Proving the ground-state spin of a C₈H₆ hydrocarbon with one triangle and one square as a hopping varies

The molecule is C₈H₆, with the SMILES C=C1C=CC1=C1C=C1. Its eight carbons, numbered in that order, have one π orbital each, and the nine bonds are 1–2–…–8, 2–5 and 6–8. The Hamiltonian is H = −t Σ hᵢⱼ + U Σ nᵢ↑nᵢ↓ + V Σ (nᵢ − 1)(nⱼ − 1), where hᵢⱼ = Σσ (c†ᵢσ cⱼσ + h.c.) hops along a bond. Here t = 1, U = 4 and V = 1 on the bonds, so energies are in units of t.

Let H(λ) be this Hamiltonian with the hopping on 7–8 multiplied by λ. E(S) is the finite model's lowest energy with eight electrons and total spin S. Which spin is lowest at each point of 0.4 ≤ λ ≤ 1?

Lower bounds are rounded down, intervals where the spin is proved are rounded inwards, and those that contain a crossing outwards. Percentages come from the printed intervals.

Values on a grid prove nothing in between, but each E is a minimum of functions linear in λ, and so is concave. It therefore lies above the chord through any two lower bounds, between their points, and below the straight line ⟨H(λ)⟩ of any one trial state, whose slope is that state's hopping energy on the scaled bonds per unit λ. The lower bounds below come from verified Cholesky factorizations (the numbers of multiplets are 1764 for S = 0 and 2352 for S = 1; 17 s in all), and the lines from the lowest state at each point, rounded upwards.

λ | E(0) ≥ | line above E(0) | E(1) ≥ | line above E(1) | other spins ≥
0.4 | −4.7127 | −4.6904 − 0.0553λ | −4.9016 | −4.8822 − 0.0482λ | −4.1693
0.6 | −4.8625 | −4.1234 − 1.2316λ | −4.9137 | −4.8698 − 0.073λ | −4.1814
0.642 | −4.9152 | −4.0957 − 1.2762λ | −4.9169 | −4.8665 − 0.0783λ | −4.1845
1 | −5.4233 | −3.8911 − 1.532λ | −4.9532 | −4.8279 − 0.1252λ | −4.2207

The lines above E(1) from λ = 0.4 and 0.6 meet at λ ≈ 0.500, at a height of −4.9063. The nearest rival chord, under E(0), is at −4.7876 there and clears both ends too, so S = 1 on that whole interval. Between λ = 1 and 0.642, the chord under E(1) minus the line −3.8911 − 1.532λ above E(0) goes from 0.4699 to −0.042256, which gives S = 0 from 1 down to 0.672. The points were chosen one at a time, each near the middle of a long stretch that was still open. Using every interval's chords and the lines from its two ends, they decide this much:

point added | proved | share of the range left open
0.4 and 1 | S = 1 on (0.4, 0.566); S = 0 on (0.676, 1) | 18%
0.6 | S = 1 on (0.4, 0.638); S = 0 on (0.646, 1) | 1.3%
0.642 | S = 1 on (0.4, 0.6431); S = 0 on (0.6436, 1) | 0.083%

The triplet and the singlet cross somewhere in 0.6431 ≤ λ ≤ 0.6436. At λ = 0.642 their lines' slopes are −0.0783 and −1.2762, so raising λ favours the singlet.